Entropy of a five-state model with exclusions on the square lattice

Each site of the infinite square lattice is in one of the states a, b, c, d, e. Nearest neighbours may not form the pairs bb, be, cc, ce, dd, de or ee, in either order. All allowed configurations have weight 1. Bound κ = lim Z^(1/N), where Z sums these weights on a rectangle of N sites with free boundaries. The entropy per site is ln κ.

Bounds are rounded outwards (lower ones down, upper ones up). Gaps and percentages come from the printed numbers.

Let λₙ and μₙ be the growth factors of Z per row on an open strip and on a cylinder, with rows of n sites. Building Z column by column instead uses a matrix S that is symmetric, because the weights are mirror symmetric. Rayleigh's principle for S, with half of a strip as trial vector, gives κ^(n−m) ≥ λₙ/λₘ for odd m < n, and tr Sⁿ gives κⁿ ≤ μₙ for even n (Calkin–Wilf).

Each growth factor is the top eigenvalue of a transfer matrix T. Rows equivalent under spatial symmetry, exchanging c with d or exchanging b with c form one class. Entry (i, j) sums the weights of all rows of class j that can follow one of class i. Rows that are forbidden, or that nothing can follow, are left out.

Strip of 1, on a, b, e: T = [1 3 1; 1 2 0; 1 0 0] has the characteristic factor x² − 4x + 2, so λ₁ = 2 + √2 ≈ 3.4142.
Strip of 2, on aa, ab, ae, bc: T = [1 6 2 6; 1 5 1 4; 1 3 1 0; 1 4 0 3] has the characteristic factor x⁴ − 10x³ − x² + 22x − 2, so λ₂ ≈ 9.8778. Closing it changes nothing, so μ₂ = λ₂.
Strip of 3, on aaa, aab, aae, aba, abc, aea, bab, bac, bae, bcb, bcd, eae: T = [1 6 2 3 12 1 3 6 6 6 6 1; 1 5 1 3 10 1 2 4 2 4 4 0; 1 3 1 3 6 1 0 0 0 0 0 0; 1 6 2 2 8 0 3 6 6 4 4 1; 1 5 1 2 7 0 2 4 2 3 3 0; 1 6 2 0 0 0 3 6 6 0 0 1; 1 4 0 3 8 1 2 2 0 4 2 0; 1 4 0 3 8 1 1 3 0 2 3 0; 1 2 0 3 4 1 0 0 0 0 0 0; 1 4 0 2 6 0 2 2 0 3 2 0; 1 4 0 2 6 0 1 3 0 2 2 0; 1 0 0 3 0 1 0 0 0 0 0 0] maps (37, 28, 13, 30, 23, 17, 22, 21, 10, 18, 17, 5) to (1081, 815, 379, 872, 664, 488, 632, 612, 292, 521, 502, 144), so 488/17 ≤ λ₃ ≤ 502/17. Numerically, λ₃ ≈ 29.044.
Cylinder of 3, on aaa, aab, aae, abc, bcd: T = [1 9 3 18 6; 1 8 2 14 4; 1 6 2 6 0; 1 7 1 11 3; 1 6 0 9 2] maps (46, 37, 20, 30, 24) to (1123, 898, 488, 727, 586), so 727/30 ≤ μ₃ ≤ 586/24. Numerically, μ₃ ≈ 24.281.
Cylinder of 4, on aaaa, aaab, aaae, aabc, abab, abac, abae, abcb, abcd, aeae, bcbc, bcbd: T = [1 12 4 24 6 12 12 24 24 2 6 12; 1 11 3 20 5 10 8 18 18 1 4 8; 1 9 3 12 3 6 6 6 6 1 0 0; 1 10 2 17 4 8 4 14 14 0 3 6; 1 10 2 16 5 8 6 16 12 1 4 6; 1 10 2 16 4 9 6 12 14 1 2 5; 1 8 2 8 3 6 6 4 4 1 0 0; 1 9 1 14 4 6 2 13 10 0 3 5; 1 9 1 14 3 7 2 10 11 0 2 4; 1 6 2 0 3 6 6 0 0 1 0 0; 1 8 0 12 4 4 0 12 8 0 3 4; 1 8 0 12 3 5 0 10 8 0 2 4] maps (57, 45, 23, 36, 37, 35, 19, 30, 28, 11, 25, 24) to (4275, 3375, 1757, 2700, 2779, 2639, 1429, 2250, 2137, 819, 1892, 1805), so 819/11 ≤ μ₄ ≤ 1757/23. Numerically, μ₄ ≈ 75.285.

Each eigenvalue lies between a Rayleigh quotient and the largest ratio (Tv)ᵢ/vᵢ of a positive vector (Collatz–Wielandt), and what follows uses those enclosures unrounded, or the exact values. The table takes the best m, and gives the least gap so far in ln κ over the entropy, Δ ≈ 1.08 per site. The time at n = 5 includes finding μ₅.
n | m | κ ≥ | κ ≤ | gap/Δ | time
2 | 1 | 2.8931 | 3.1430 | 7.7% | <0.01 s
3 | 1 | 2.9166 | – | 6.9% | <0.01 s
4 | 3 | 2.9358 | 2.9457 | 0.31% | 0.01 s
5 | 3 | 2.9361 | – | 0.30% | 0.04 s
6 | 5 | 2.93631 | 2.93704 | 0.023% | 0.4 s
7 | 5 | 2.93631 | – | 0.023% | 0.6 s
8 | 7 | 2.936316 | 2.936388 | 0.0023% | 20 s

Parity matters here: λ₃/λ₂ = 2.9403 exceeds κ and μ₃^(1/3) = 2.896 is below κ.

Altogether 1.077155 ≤ ln κ ≤ 1.077181. Averaging each interaction independently, like Pauling, gives κ ≈ 5 × (3/5)² = 1.8000, whose logarithm lies 45% of Δ below the lower bound.